Temple's inequality by Wick ordering in two dimensions

(a) A particle in two dimensions has H = −∇² + V with V = 2x⁴ + y⁴/5 + xy²/4 + x² (ħ²/2m = 1). E₀ is its lowest energy. Enclose E₀ from the mean and variance of H in a Gaussian.
(b) As in (a), with V = 2x⁴ + y⁴/5 + xy²/4 + x² + y².
(c) As in (a), with V = 2x⁴ + y⁴/5 + xy²/4 + x² + 4y².

Bounds are rounded outwards (lower ones down, upper ones up), and energy variances are rounded up. Gaps and percentages come from the rounded numbers as printed.

(a) The ground state is unchanged by every reversal of coordinates that keeps V; let E₁ be the next such level. With V₀ = 9x²/4 + 9y²/16,
  V − V₀ = 2(x² − 7/16)² + (1/5)(y² + 5x/8 − 45/32)² + (27/64)(x + 5/12)² − 109/128
V₀'s first such excited state is the one that grows as x times its Gaussian, at 3/2 + 3/4 + 3 = 21/4, so E₁ ≥ 21/4 − 109/128 > 43/10 = ρ. If E₁ ≥ ρ, then (H − E₀)(H − ρ) ≥ 0, so a state of mean energy η < ρ and variance σ² gives Temple's bounds η − σ²/(ρ − η) ≤ E₀ ≤ η.

If a Gaussian φ² gives x the variance α, the Wick powers :x²: = x² − α, :x³: = x³ − 3αx and :x⁴: = x⁴ − 6αx² + 3α² are orthogonal, with ⟨(:xⁿ:)²⟩ = n!αⁿ. Mixed powers are their products. In them, the constant term of Hφ/φ is η and the rest gives σ².

Take φ = e^(−x² − y²/2), with variances (1/4, 1/2). Then
  Hφ/φ = 2x⁴ + y⁴/5 + xy²/4 − 3x² − y² + 3
    = 2:x⁴: + (1/5):y⁴: + (1/4):xy²: − (2/5):y²: + (1/8):x: + 91/40
  σ² = 2²(3/32) + (1/5)²(3/2) + (1/4)²(1/8) + (2/5)²(1/2) + (1/8)²(1/4) ≤ 0.527
with 71% of that from :x⁴:. So η = 91/40 and E₀ ≥ 91/40 − 0.527/(43/10 − 91/40) = 32639/16200 > 2.014.

So 2.014 ≤ E₀ ≤ 2.275, a gap of 12% of the zero-point energy. Numerically (uncertified) E₀ ≈ 2.2247. On the same scale the lower bound misses it by 9.5%, and the upper by 2.3%.

(b) With V₀ = 4x² + y²,
  V − V₀ = 2(x² − 5/6)² + (1/5)(y² + 5x/8)² + 49x²/192 − 25/18
V₀'s first such excited state is the one that grows as x times its Gaussian, at 2 + 1 + 4 = 7, so E₁ ≥ 7 − 25/18 > 28/5 = ρ.

Take φ = e^(−x² − y²/2), with variances (1/4, 1/2). Then
  Hφ/φ = 2x⁴ + y⁴/5 + xy²/4 − 3x² + 3
    = 2:x⁴: + (1/5):y⁴: + (1/4):xy²: + (3/5):y²: + (1/8):x: + 111/40
  σ² = 2²(3/32) + (1/5)²(3/2) + (1/4)²(1/8) + (3/5)²(1/2) + (1/8)²(1/4) ≤ 0.627
with 60% of that from :x⁴:. So η = 111/40 and E₀ ≥ 111/40 − 0.627/(28/5 − 111/40) = 57699/22600 > 2.553.

Take φ = e^(−x² − 2y²/3), with variances (1/4, 3/8). Then
  Hφ/φ = 2x⁴ + y⁴/5 + xy²/4 − 3x² − 7y²/9 + 10/3
    = 2:x⁴: + (1/5):y⁴: + (1/4):xy²: − (59/180):y²: + (3/32):x: + 2641/960
  σ² = 2²(3/32) + (1/5)²(243/512) + (1/4)²(9/128) + (59/180)²(9/32) + (3/32)²(1/4) ≤ 0.431
with 87% of that from :x⁴:. So η = 2641/960 and E₀ ≥ 2641/960 − 0.431/(28/5 − 2641/960) > 2.599.

So 2.599 ≤ E₀ ≤ 2.752, a gap of 5.6% of the zero-point energy. Numerically (uncertified) E₀ ≈ 2.7246. On the same scale the lower bounds 2.553 and 2.599 miss it by 6.3% and 4.6%, and the upper bounds 2.775 and 2.752 by 1.8% and 1.0%.

(c) With V₀ = 4x² + 4y²,
  V − V₀ = 2(x² − 5/6)² + (1/5)(y² + 5x/8)² + 49x²/192 − 25/18
V₀'s first such excited state is the one that grows as x times its Gaussian, at 2 + 2 + 4 = 8, so E₁ ≥ 8 − 25/18 > 33/5 = ρ.

Take φ = e^(−x² − y²), with variances (1/4, 1/4). Then
  Hφ/φ = 2x⁴ + y⁴/5 + xy²/4 − 3x² + 4
    = 2:x⁴: + (1/5):y⁴: + (1/4):xy²: + (3/10):y²: + (1/16):x: + 293/80
  σ² = 2²(3/32) + (1/5)²(3/32) + (1/4)²(1/32) + (3/10)²(1/8) + (1/16)²(1/4) ≤ 0.393
with 95% of that from :x⁴:. So η = 293/80 and E₀ ≥ 293/80 − 0.393/(33/5 − 293/80) > 3.528.

So 3.528 ≤ E₀ ≤ 3.663, a gap of 3.7% of the zero-point energy. Numerically (uncertified) E₀ ≈ 3.6432. On the same scale the lower bound misses it by 3.2%, and the upper by 0.54%.